The three lowest ¹Pᵉ levels of He, with all forces screened at κ = 0.015

Two electrons move in continuous space around a fixed nucleus of charge 2. In atomic units,
H = p₁²/2 + p₂²/2 − 2exp(−0.015r₁)/r₁ − 2exp(−0.015r₂)/r₂ + exp(−0.015r₁₂)/r₁₂.
The ¹Pᵉ sector has L = 1, even parity and symmetry in the positions of 1 and 2. It has no s orbitals, so its continuum starts at E∞, the screened 2p energy of He⁺. Enclose its lowest levels E₁ ≤ E₂ ≤ E₃, relative to the binding energies Bₖ = E∞ − Eₖ, taking the bound on E₄ from a homotopy.

Bounds and the final ranges are rounded outwards (lower ends down, upper ends up), but Ritz values along the path to the nearest. Gaps, shortfalls and margins come from the printed numbers, unless stated otherwise.

The start. Dropping exp(−0.015r₁₂)/r₁₂ leaves H(0), two electrons in −2exp(−0.015r)/r. Counting nodes in interval arithmetic gives −0.47055435018 ≤ E∞ ≤ −0.47055435012. Every other orbital with l ≥ 1 lies above −0.20, and twice that exceeds E∞, so below E∞ one electron stays in 2p. Screening raises a level by between 0 and 0.03:
orbital | Coulomb | screened ≥ | Coulomb + 0.03
3p | −0.222222 | −0.193582 | −0.192222
4p | −0.125000 | −0.097437 | −0.095000
5p | −0.080000 | −0.053749 | −0.050000
6p | −0.055556 | −0.030808 | −0.025556
7p | −0.040816 | −0.017726 | −0.010816
8p | −0.031250 | −0.009932 | −0.001250
9p | −0.024691 | −0.005228 | 0.005309
10p | −0.020000 | −0.002443 | 0.010000
11p | −0.016529 | −0.000898 | 0.013471
Adding E∞, the lowest ¹Pᵉ levels of H(0) are at least −0.66414 (2p3p), −0.56800 (2p4p), −0.52431 (2p5p), −0.50137 (2p6p), −0.48829 (2p7p), −0.48049 (2p8p), −0.47579 (2p9p), −0.47300 (2p10p) and −0.47146 (2p11p).

The homotopy. H(t) = H(0) + t exp(−0.015r₁₂)/r₁₂ increases with t, so a lower bound on a level holds for all later t. Each step picks a t at which level j is still under the known bound ρ on level j + 1, and bounds level j by Temple's inequality, Eⱼ ≥ ⟨H⟩ − σ²/(ρ − ⟨H⟩), for a function of 105 terms with variance σ². It starts from H(0)'s level 9, and rounds each bound down:
t | known | ⟨H(t)⟩ | σ² | new
0.32 | E₉ ≥ −0.47146 | −0.471511 | 2.82e-9 | E₈ ≥ −0.47157
0.6 | E₈ ≥ −0.47157 | −0.471646 | 5.59e-9 | E₇ ≥ −0.47172
0.86 | E₇ ≥ −0.47172 | −0.471794 | 6.08e-9 | E₆ ≥ −0.47188
1 | E₆ ≥ −0.47188 | −0.472685 | 7.66e-9 | E₅ ≥ −0.4727
1 | E₅ ≥ −0.4727 | −0.475825 | 3.84e-7 | E₄ ≥ −0.47595
So the index falls from 9 to 4, and that level's Ritz value at t = 1 is −0.47594.

The lowest Ritz values along the path, in the homotopy's space of 105 terms:
t | E₁ | E₂ | E₃ | E₄ | E₅
0 | −0.66414 | −0.56799 | −0.52430 | −0.50136 | −0.48828
0.25 | −0.62843 | −0.54707 | −0.51145 | −0.49318 | −0.48299
0.5 | −0.59520 | −0.52828 | −0.50020 | −0.48620 | −0.47862
0.75 | −0.56456 | −0.51169 | −0.49058 | −0.48044 | −0.47518
1 | −0.53670 | −0.49743 | −0.48268 | −0.47594 | −0.47269

Temple and Lehmann. Take the bound on E₄ as ρ = −0.47595. No level lies between E₃ and ρ, so (H − E₃)(H + 0.47595) ≥ 0. Any ψ with ⟨H⟩ < −0.47595 and variance σ² then gives E₃ ≥ ⟨H⟩ − σ²/(−0.47595 − ⟨H⟩). Temple's bound uses the third Rayleigh–Ritz function, and Lehmann's the function that maximizes the right-hand side, among
ψ = AP(Ω) exp(−r₁ − 0.26r₂) + AP(Ω − 2) exp(−1.5r₁ − 1.5r₂) + (1 ↔ 2),
where wⱼ = xⱼ + iyⱼ, A = w₁z₂ − z₁w₂, and each P(n) is any polynomial of degree n in r₁, r₂, r₁₂ (absent for n < 0). The table gives the Ritz upper bound, that function's variance, the two lower bounds, and the gap from Lehmann to Ritz.
Ω | terms | Ritz | σ² | Temple | Lehmann | gap/B₃ | seconds
1 | 4 | −0.141 | 0.0456 | – | – | – | 0.09
2 | 10 | −0.457 | 0.00717 | – | – | – | 0.1
3 | 21 | −0.4819 | 9.20e-5 | −0.498 | −0.4852 | 0.27 | 0.5
4 | 38 | −0.48256 | 3.28e-5 | −0.4876 | −0.48286 | 0.025 | 0.8
5 | 63 | −0.482667 | 3.34e-6 | −0.48317 | −0.482690 | 0.0019 | 2
6 | 97 | −0.4826749 | 3.65e-7 | −0.482730 | −0.4826774 | 2.1e-4 | 3
7 | 142 | −0.48267558 | 3.45e-8 | −0.4826808 | −0.48267587 | 2.4e-5 | 6
8 | 199 | −0.482675614 | 1.79e-9 | −0.48267589 | −0.482675636 | 1.8e-6 | 10
Up to Ω = 2 the Ritz value exceeds −0.47595, so no lower bound is given. At Ω = 3, by the unrounded values, Lehmann gives up about 1.3e-4 in ⟨H⟩ to cut σ² from 9.20e-5 to 1.96e-5. Interval arithmetic certifies −0.482675636 ≤ E₃ ≤ −0.482675614, and the upper bound gives the scale B₃ ≈ 0.01212.

A certificate of 10 terms:
ψ = (r₂ + 0.53r₁₂ − 0.075r₂² − 0.00008r₁r₂ − 0.047r₂r₁₂ − 0.015r₁₂² − 0.0082r₂³ + 0.0012r₂r₁₂² + 0.00049r₂⁴) A exp(−r₁ − 0.26r₂) + (−1.5r₂²) A exp(−1.5r₁ − 1.5r₂) + (1 ↔ 2)
has ⟨H⟩ ≈ −0.48255 and σ² ≈ 9.44e-6. Subtracting 9.44e-6/0.0066 gives E₃ ≥ −0.4840, which is 0.11 B₃ short of the upper bound. Refitting without each term in turn, with unrounded coefficients, multiplies the shortfall by 2.7, 4.1, 1.2, 1.0, 1.8, 1.5, 1.7, 2.6, 8.3, 1.5.

Where the slack in E₃ is. By quadrature, each range of the larger distance holds these shares of the Ritz function's probability and variance:
max(r₁, r₂) | probability at Ω = 6 | σ² at Ω = 3 | σ² at Ω = 6
below 1 | < 0.1% | 3.8% | 35.7%
1 to 6 | 2.3% | 67.7% | 48.6%
6 to 30 | 33.3% | 22.8% | 11.4%
30 to 80 | 64.4% | 5.7% | 4.3%
above 80 | < 0.1% | < 0.1% | < 0.1%

Level 2. The lower bound on E₃, rounded down, now serves as ρ = −0.4827, with
ψ = AP(Ω) exp(−r₁ − 0.33r₂) + AP(Ω − 2) exp(−1.5r₁ − 1.5r₂) + (1 ↔ 2).
Ω | terms | Ritz | σ² | Temple | Lehmann | gap/B₂ | seconds
1 | 4 | −0.473 | 0.00733 | – | – | – | 0.07
2 | 10 | −0.4970 | 6.51e-5 | −0.5016 | −0.4991 | 0.078 | 0.1
3 | 21 | −0.497396 | 1.14e-5 | −0.49818 | −0.49754 | 0.0054 | 0.4
4 | 38 | −0.4974289 | 1.063e-6 | −0.497502 | −0.497443 | 5.2e-4 | 0.9
5 | 63 | −0.4974300 | 6.25e-8 | −0.4974343 | −0.4974324 | 8.9e-5 | 2
6 | 97 | −0.49743007 | 1.91e-8 | −0.4974314 | −0.49743051 | 1.6e-5 | 3
7 | 142 | −0.497430078 | 1.59e-9 | −0.49743019 | −0.497430121 | 1.6e-6 | 6
Up to Ω = 1 the Ritz value exceeds −0.4827, so no lower bound is given. So −0.497430121 ≤ E₂ ≤ −0.497430078, and the upper bound gives the scale B₂ ≈ 0.02688.

A certificate of 9 terms:
ψ = (1 − 0.69r₂ − 0.18r₁₂ + 0.048r₂² + 0.0077r₁r₂ + 0.018r₂r₁₂ − 0.0094r₁r₁₂ + 0.00014r₁r₂r₁₂ + 0.000086r₂⁴) A exp(−r₁ − 0.33r₂) + (1 ↔ 2)
has ⟨H⟩ ≈ −0.497408 and σ² ≈ 1.34e-5. Subtracting 1.34e-5/0.014708 gives E₂ ≥ −0.49832, which is 0.033 B₂ short of the upper bound. Refitted without each term in turn, the shortfall grows by factors of 1.8, 2.6, 5.2, 1.8, 1.3, 4.3, 1.3, 1.0, 2.0.

What mattered for E₂. With the space at Ω = 6 restricted in one way at a time, the unrounded bounds lie this far from the unrounded Ritz value at Ω = 7, in units of B₂:
restriction | terms | Ritz above | Lehmann below
full space | 97 | 1.8e-7 | 1.6e-5
without exp(−1.5r₁ − 1.5r₂) | 84 | 1.7e-6 | 9.7e-5
no r₁₂ in P | 34 | 0.0083 | 0.037
even powers of r₁₂ in P | 58 | 2.2e-4 | 0.010
P linear in r₁₂ | 59 | 1.3e-5 | 0.0011
P quadratic in r₁₂ | 76 | 3.0e-7 | 3.6e-5

Level 1. The lower bound on E₂, rounded down, now serves as ρ = −0.4975, with
ψ = AP(Ω) exp(−r₁ − 0.56r₂) + AP(Ω − 2) exp(−1.5r₁ − 1.5r₂) + (1 ↔ 2).
Ω | terms | Ritz | σ² | Temple | Lehmann | gap/B₁ | seconds
0 | 1 | −0.490 | 0.0173 | – | – | – | 0.07
1 | 4 | −0.533 | 0.00111 | −0.565 | −0.547 | 0.21 | 0.09
2 | 10 | −0.53646 | 1.06e-4 | −0.5392 | −0.53699 | 0.0080 | 0.2
3 | 21 | −0.536686 | 1.24e-5 | −0.53701 | −0.536714 | 4.2e-4 | 0.5
4 | 38 | −0.5367007 | 5.09e-7 | −0.536714 | −0.5367018 | 1.7e-5 | 1
6 | 97 | −0.5367012255 | 1.33e-9 | −0.536701260 | −0.536701239 | 2.0e-7 | 4
Up to Ω = 0 the Ritz value exceeds −0.4975, so no lower bound is given. At Ω = 2, by the unrounded values, Lehmann gives up about 3.8e-4 in ⟨H⟩ to cut σ² from 1.06e-4 to 3.47e-5. So −0.536701239 ≤ E₁ ≤ −0.5367012255, and the upper bound gives the scale B₁ ≈ 0.06615.

A certificate of 8 terms:
ψ = (1 + 0.376r₁ + 0.0896r₂² − 0.114r₁r₂ + 0.0505r₂r₁₂ + 0.0817r₁r₁₂ − 0.00106r₂r₁₂² + 0.000472r₂⁴) A exp(−r₁ − 0.56r₂) + (1 ↔ 2)
has ⟨H⟩ ≈ −0.536636 and σ² ≈ 6.70e-6. Subtracting 6.70e-6/0.039136 gives E₁ ≥ −0.53681, which is 0.0016 B₁ short of the upper bound. Refitted without each term in turn, the shortfall grows by factors of 8.8, 5.3, 21, 12, 18, 12, 2.3, 5.6.

Uncertified moments of three trial functions for E₁, where a cusp is the mean logarithmic slope of ψ/A at contact:
function | Ritz, Ω = 2 | Lehmann, Ω = 2 | Ritz, Ω = 6
⟨r₁⟩ = ⟨r₂⟩ | 5.585 | 5.387 | 5.710
⟨r₁₂⟩ | 9.187 | 8.817 | 9.425
⟨1/r₁₂⟩ | 0.1214 | 0.1263 | 0.1195
cusp in r₁ (Kato's value: −1) | −0.9934 | −0.9979 | −1.000

What the starting level buys:
start at t = 0 | steps in t | E₄ ≥ | margin over E₃'s upper bound, in B₃
E₄ ≥ −0.50137 | none | −0.50137 | too low
E₅ ≥ −0.48829 | 0.415 | −0.48868 | too low
E₆ ≥ −0.48049 | 0.38, 0.725 | −0.48115 | 0.13
E₇ ≥ −0.47579 | 0.355, 0.675, 0.97 | −0.47655 | 0.51
E₈ ≥ −0.473 | 0.335, 0.635, 0.91, 1 | −0.47596 | 0.55
E₉ ≥ −0.47146 | 0.32, 0.6, 0.86, 1, 1 | −0.47595 | 0.55

What follows. One unit of energy is about 27.211 eV, and the approximate values come from the lower ends. The last 2 columns show how far each lower bound falls short of the best upper one, divided by that level's scale.
k | Bₖ | ≈ Bₖ in eV | H(0) | Lehmann
1 | 0.0661468753 to 0.0661468889 | 1.80 | 1.9 | 2.0e-7
2 | 0.026875727 to 0.026875771 | 0.731 | 2.6 | 1.6e-6
3 | 0.012121263 to 0.012121286 | 0.330 | 3.4 | 1.8e-6
The fourth ¹Pᵉ level is bound by at most 0.0054.